A particle in an octomino

· A · ·
· B · C
D E F G
H · · ·

A to H are unit squares. Bound the lowest eigenvalue λ of the continuum −∇² in the lettered region, with ψ = 0 on its walls. Is the five-point finite-difference eigenvalue a bound here?

Bounds are rounded outwards (lower ones down, upper ones up). Gaps and percentages come from the printed bounds.

Enlarging the region lowers λ, so the enclosing 4×4 box gives λ ≥ π²(1/16 + 1/16) ≥ 1.233. Rounding it into a disc of the same area 8 also lowers it (Faber–Krahn), so λ ≥ 2.4048²π/8 ≥ 2.271. Along a wall-to-wall chord of length ℓ, the kinetic energy is at least π²/ℓ² per unit probability. Summed over the axis-parallel chords through a point, 1/ℓ² is 1/16 + 1/9 = 25/144 in E; 1/16 + 1/4 = 5/16 in D and G; 1/16 + 1 = 17/16 in F; 1/9 + 1 = 10/9 in A and B; 1/4 + 1 = 5/4 in C and H. So λ ≥ 25π²/144 ≥ 1.713.

The inscribed 4×1 rectangle DEFG gives λ ≤ 17π²/16 ≤ 10.49. A better trial state mixes the normalized ground states of four rectangles, each extended by zero: u₁ on DEFG (4×1, level 10.49), u₂ on ABE (1×3, level 10.97), u₃ on CG (1×2, level 12.34) and u₄ on DH (1×2, level 12.34). Where they overlap, (∫uᵢuⱼ, ∫∇uᵢ·∇uⱼ) is (0.207, 0.356) for u₁u₂; (0.144, 0.445) for u₁u₃ and u₁u₄. These are rounded to the safe side, and ψ = 10u₁ + 7u₂ + 2u₃ + 2u₄ has ∫ψ² ≥ 197.5 and ∫|∇ψ|² ≤ 1770.69, so λ ≤ 8.966.

Hersch's method gives each shared edge its own number p, and adds p∫ψ² over that edge to the energy on one side and −p∫ψ² on the other, which changes nothing in total. Each square then separates into intervals with these Robin coefficients at their ends (∞ at walls), and λ is at least the lowest square's level. The table gives each interval's two coefficients and its ground state, with rounded constants and coordinates measured within the square, and adds up the exact levels, each rounded down.

square | x ends: ground state | y ends: ground state | level ≥
A | (∞, ∞): sin(πx) | (−1.9, ∞): sinh(1.80(1−y)) | 9.86 − 3.24 = 6.62
B | (∞, ∞): sin(πx) | (−1.8, 1.9): sinh(1.80(1−y) + 1.8) | 9.86 − 3.24 = 6.62
C | (∞, ∞): sin(πx) | (−1.9, ∞): sinh(1.80(1−y)) | 9.86 − 3.24 = 6.62
D | (∞, −0.4): sin(1.26x) | (1.9, ∞): sin(2.27(1−y)) | 1.59 + 5.14 = 6.73
E | (0.4, 1.7): cos(1.25x − 0.31) | (∞, 1.8): sin(2.25y) | 1.55 + 5.04 = 6.59
F | (−1.7, 0.4): cosh(1.76(1−x) + 0.23) | (∞, ∞): sin(πy) | −3.12 + 9.86 = 6.74
G | (−0.4, ∞): sin(1.26(1−x)) | (∞, 1.9): sin(2.27y) | 1.59 + 5.14 = 6.73
H | (∞, ∞): sin(πx) | (∞, −1.9): sinh(1.80y) | 9.86 − 3.24 = 6.62

Hence λ ≥ 6.59, set by E. Subdividing tightens this. Each row below uses the optimal p on its grid for the lower bound, and Rayleigh–Ritz with piecewise biquadratic functions for the upper one. Graded parts grow as 1:3:5:… from both ends.

parts per side | numbers p | functions | lower | upper | gap/upper | time
1 | 7 | 15 | 6.65 | 7.90 | 16% | 9 ms
2 equal | 46 | 93 | 6.98 | 7.78 | 10% | 20 ms
4 equal | 220 | 441 | 7.31 | 7.70 | 5.1% | 40 ms
8 equal | 952 | 1905 | 7.49 | 7.67 | 2.3% | 0.1 s
8 graded | 952 | 1905 | 7.569 | 7.651 | 1.1% | 0.1 s
16 graded | 3952 | 7905 | 7.624 | 7.648 | 0.31% | 0.6 s

The certificate's 6.59 closes 80% of the gap between Faber–Krahn's 2.271 and the upper bound 7.648.

On a box, the five-point Laplacian always underestimates λ. On this region it gives, in floating point:

spacing | inner points | eigenvalue | verdict
1/2 | 15 | 7.573 | too low
1/3 | 46 | 7.834 | too high
1/4 | 93 | 7.849 | too high
1/6 | 235 | 7.808 | too high
1/8 | 441 | 7.772 | too high
1/12 | 1045 | 7.729 | too high
1/16 | 1905 | 7.706 | too high
1/24 | 4393 | 7.684 | too high

It errs on both sides, so it is no bound of either kind.